Is there a gap in a qutrit chain with the move 11 ↔ 20?

Each site of an infinite chain has the states |0⟩, |1⟩, |2⟩, and H = Σhᵢ, where hᵢ acts on 2 consecutive sites as P₁, the projector on
P₁: 2|11⟩ − 3|20⟩
Bound Δ, the infimum of the positive spectrum over all finite defects and domain walls between zero-energy states.

All bounds are rounded outwards (lower ones down, upper ones up). The percentage width comes from the printed bounds.

The moves conserve the count N(1) + 2N(2). Up to period 3, the repeating patterns on which no term acts are 0, 2, 01, 12, 001, 021 and 122.

Upper bounds. H maps a finite defect in such patterns only to other shapes and positions of it, and any positive level among these is at least Δ. A search of thousands of defects for low levels gave these examples:
- …000 12 000…, …000 111 000… and …000 201 000… form a closed class, which stays in place. On it 13H = [[9,−6,0], [−6,8,−6], [0,−6,9]]. Here there is 1 zero mode, and the next level is 9/13.
- …222 02 000…, …222 112 000…, …222 011 000…, …222 1111 000… and …222 1201 000… form a closed class, which stays in place. On it 13H = [[18,−6,−6,0,0], [−6,13,0,−6,0], [−6,0,13,−6,0], [0,−6,−6,12,−6], [0,0,0,−6,9]]. Here there is 1 zero mode, and the next level is at most 0.6163, a root of 2197x³ − 8788x² + 10569x − 3690.
- …222 011112 000… belongs to a closed class of 34 shapes, which stays in place. Here there is 1 zero mode, and the next level is at most 0.5416.
- …222 0111112 000… reaches 55 shapes. Keeping 3, 10, 40, 55 of them, always adding the narrowest neighbour (widths up to 7, 8, 9, 9), and minimizing ⟨H²⟩/⟨H⟩, which ignores zero modes, gives Δ ≤ 2.31, 1.66, 0.878, 0.536.

On 3 sites, h₁+h₂ splits the strings on which it acts into connected classes:
011 020 (and 3 more with this spectrum): [[4,−6], [−6,9]]/13, eigenvalues 0, 1
111 120 201: [[8,−6,−6], [−6,9,0], [−6,0,9]]/13, eigenvalues 0, 9/13, 17/13

On 4 sites, h₁+h₂+h₃ has these classes:
0011 0020 (and 13 more with this spectrum): [[4,−6], [−6,9]]/13, eigenvalues 0, 1
0111 0120 0201 (and 3 more with this spectrum): [[8,−6,−6], [−6,9,0], [−6,0,9]]/13, eigenvalues 0, 9/13, 17/13
1111 1120 1201 2011 2020: [[12,−6,−6,−6,0], [−6,13,0,0,−6], [−6,0,9,0,0], [−6,0,0,13,−6], [0,−6,0,−6,18]]/13, characteristic polynomial x(x − 1)(2197x³ − 8788x² + 10569x − 3690), eigenvalues 0, 0.616, 1, 1.32, 2.06

A short certificate, checked exactly, is M = {h₁,h₂} + (4/13)h₁ + (4/13)h₂ ≥ 0, with h² = h. The anticommutators have total weight 1 at distance 1, as in H², and farther terms commute and have products ≥ 0. So the translates of M add up to at most H² − (5/13)H, and Δ ≥ 5/13. On each class of connected states on which a term acts, M is
011 020 (and 3 more with this spectrum): [[16,−24], [−24,36]]/169, eigenvalues 0, 4/13
111 120 201: [[64,−48,−48], [−48,36,36], [−48,36,36]]/169, eigenvalues 0 (×2), 136/169

Lower bounds. Let εₘ be the least nonzero level of m consecutive terms with open ends. Terms more than 1 apart commute, so their products are ≥ 0, and ‖h‖ ≤ 1. Squaring the block and adding its translates, as Knabe did, then gives Δ ≥ (mεₘ − 1)/(m − 1). Gosset and Mozgunov's weights j(m + 1 − j) on the terms give (28/27)(ε₆ − 3/28) at m = 6. More flexibly, a semidefinite program makes Σᵢⱼhᵢhⱼ/(m − |i − j|) − γΣhᵢ/m + Y⊗1 − 1⊗Y ≥ 0 on the block, where Y acts on the excited states of m − 1 terms, within each class of strings that they connect. Over all translates Y cancels and only distant products are missing, so H² ≥ γH and Δ ≥ γ.
m | largest matrix | εₘ ≥ | in the class of | Knabe | Gosset–Mozgunov | unknowns in Y | γ | seconds
2 | 3 | 9/13 | 111 | 5/13 | 5/13 | 1 | 0.384 | 0.02
3 | 5 | 0.6162 | 1111 | 0.4243 | 0.439 | 7 | 0.503 | 0.07
4 | 8 | 0.5817 | 11111 | 0.442 | 0.454 | 36 | 0.511 | 0.4
5 | 13 | 0.5621 | 111111 | 0.452 | 0.458 | 164 | 0.511 | 1
6 | 21 | 0.5497 | 1111111 | 0.459 | 0.458 | 701 | 0.511 | 4
7 | 34 | 0.5415 | 11111111 | 0.465 | 0.458 | 2883 | 0.511 | 20

What mattered at m = 6. Each version of that inequality is limited by a worst block state (uncertified), whose products at distance 0, 1, … add up to about the best γ, in units of its energy. With Y = 0 it has 7, 18, 25, 25, 18, 7% of its energy on successive terms, whereas Y forces equal shares.
version | products by distance | γ
Y = 0 | 1.000, −0.555, 0.019, ≈0, ≈0, ≈0 | 0.464
no products beyond distance 1 | 1.000, −0.540 | 0.459
full | 1.000, −0.506, 0.018, ≈0, ≈0, ≈0 | 0.511

So 0.511 ≤ Δ ≤ 0.536, a width of 4.7% of the upper bound.